A two-dimensional acceptor with heavy–light hole mixing

In effective atomic units H = ½p² + 0.25[(p_x² − p_y²)σ_x + 2p_xp_yσ_y] − 1/r, with Pauli matrices σ for the two hole subbands. Enclose E, the second level with F_z = L_z + σ_z = 3, in the 2D continuum.

Bounds are rounded outwards (lower ones down, upper ones up), and each ε up to which W ≥ 0 is proved is rounded down. Gaps and percentages come from the printed numbers.

The bands' inverse masses are 0.5 and 1.5. The kinetic energy is ½p·Gp for a 4×4 matrix G, whose symmetric choice has eigenvalues 0, 1 (×2) and 2. The momenta commute, so ½iε_abσ_z can be added to G_ab for free, which makes them 0.5 (×3) and 2.5.

The kinetic energy is at least 0.25p², and the sector's second Coulomb level has n = 7/2, so E ≥ −1/(2·0.5·3.5²) ≥ −0.08164.

To prove E ≥ ε, show that H − ε has at most one negative eigenvalue. For a share t of the kinetic energy, write H − ε = [t(p² + λ²)/2 − 1/r] + W. The bracket is diagonal in the Sturmians, which are Coulomb functions with the common exponent λ and ⟨1/r⟩ = 1. Its entries are tλn − 1, with n = radial nodes + |m| + ½, so only the first few are negative. W is a sum of squares ‖Xψ‖². Projecting each Xψ on a few Sturmians can only lower it, and leaves a finite matrix (Bazley–Fox).

Take t = 0.49, λ = 0.51 and ε = −0.06373, so that W = ½p·(G − 0.49)p + 0.0000055. Drop the last term, which is positive. Let c₁ to c₈ be ψ's coefficients on (n, m, spin) = (5/2, 2, ↑), (7/2, 2, ↑), (9/2, 2, ↑), (9/2, 4, ↓), (11/2, 2, ↑), (11/2, 4, ↓), (13/2, 2, ↑), (13/2, 4, ↓). The bracket is nonnegative on all others, and on these it gives
  −0.37525c₁² − 0.12535c₂² + 0.12455c₃² + 0.12455c₄² + 0.37445c₅² + 0.37445c₆² + 0.62435c₇² + 0.62435c₈².
Projected on n ≤ 11/2, the term in p·(G − t)p adds
  0.3213(c₁ + 0.4152c₂ − 0.08316c₃ − 1.307c₄ − 0.1553c₅ − 0.5325c₆ − 0.07984c₇ − 0.2165c₈)²
  + 0.3622(c₂ + 0.4216c₃ + 0.07811c₄ − 0.3739c₅ − 1.282c₆ − 0.1923c₇ − 0.5214c₈)²
  + 0.3324(c₃ + (25√7/357)c₄ + 0.009580c₅ + 0.002711c₆ − 0.4561c₇ − 1.237c₈)²
  + 0.02220(c₄ + 0.2550c₆ − 0.03502c₈)²
  + 0.007613(c₅ + (25√3/153)c₆ + (√2/2)c₇ + 0.6328c₈)²
  + 0.01932(c₆ + (√5/5)c₈)²
  + 0.002550(c₇)²
  + 0.01510(c₈)².
The sum has the diagonal −0.0540, 0.292, 0.524, 0.709, 0.440, 1.08, 0.715, 1.27. Eliminating c₈ down to c₁ gives the pivots 1.27, 0.673, 1.01, 0.402, 0.671, 0.300, 0.0078, −0.335. With only one negative pivot, E ≥ −0.06373.

Now every square is projected on n ≤ N + 1. The upper bound is Rayleigh–Ritz's on n ≤ N, with its own λ, and both are checked in interval arithmetic.
N | functions | λ | t | lower | upper | gap/binding | seconds, given λ
7/2 | 2 | 0.5 | 0.498 | −0.0634 | −0.040 | 0.38 | 0.04
9/2 | 4 | 0.5 | 0.498 | −0.0628 | −0.047 | 0.26 | 0.05
13/2 | 8 | 0.5 | 0.49 | −0.06157 | −0.06095 | 0.010 | 0.04
17/2 | 12 | 0.5 | 0.49 | −0.061426 | −0.061329 | 0.0016 | 0.05
23/2 | 18 | 0.8 | 0.19 | −0.0613902 | −0.0613812 | 1.5e-4 | 0.05
31/2 | 26 | 0.8 | 0.19 | −0.06138437 | −0.06138358 | 1.3e-5 | 0.05
43/2 | 38 | 1 | 0.12 | −0.061383857 | −0.061383812 | 7.3e-7 | 0.06
The binding energy obeys 0.061383812 ≤ −E ≤ 0.061383857, and relative gaps use its lower end. The earlier lower bounds fall short of the best upper one by 33% (heaviest mass) and 3.8% (the worked projection).

At N = 31/2 and λ = 0.8, a small t leaves more Sturmians with tλn < 1, and a large t makes W ≥ 0 fail sooner:
t | 1/(tλ) | W ≥ 0 is proved up to ε = | lower
0.02 | 62.5 | −0.00640 | none found
0.05 | 25.0 | −0.01600 | none found
0.1 | 12.5 | −0.03200 | −0.06138464
0.19 | 6.58 | −0.06080 | −0.06138437
0.34 | 3.68 | −0.10880 | −0.1089

The best Ritz function's moments (uncertified) are ⟨1/r⟩ ≈ 0.123, ⟨r⟩ ≈ 10.8, ⟨p²⟩ ≈ 0.225 and ⟨σ_z⟩ ≈ 0.628. The weights of abs(m) = 2 and 4 are 0.8142 and 0.1858.

Other levels, bounded the same way:
sector | level | lower | upper | level − E ≥ | ≤
F_z = 1 | 1 | −2.52803 | −2.52770 | −2.46665 | −2.46631
F_z = 2 | 1 | −0.296998 | −0.296995 | −0.235615 | −0.235611
F_z = 3 | 1 | −0.112820 | −0.112816 | −0.051437 | −0.051432

Varying a factor on the mixing:
factor | binding at least | at most
0.3 | 0.042450 | 0.042452
0.6 | 0.047437 | 0.047440
0.9 | 0.056787 | 0.056788
1 | 0.061383 | 0.061384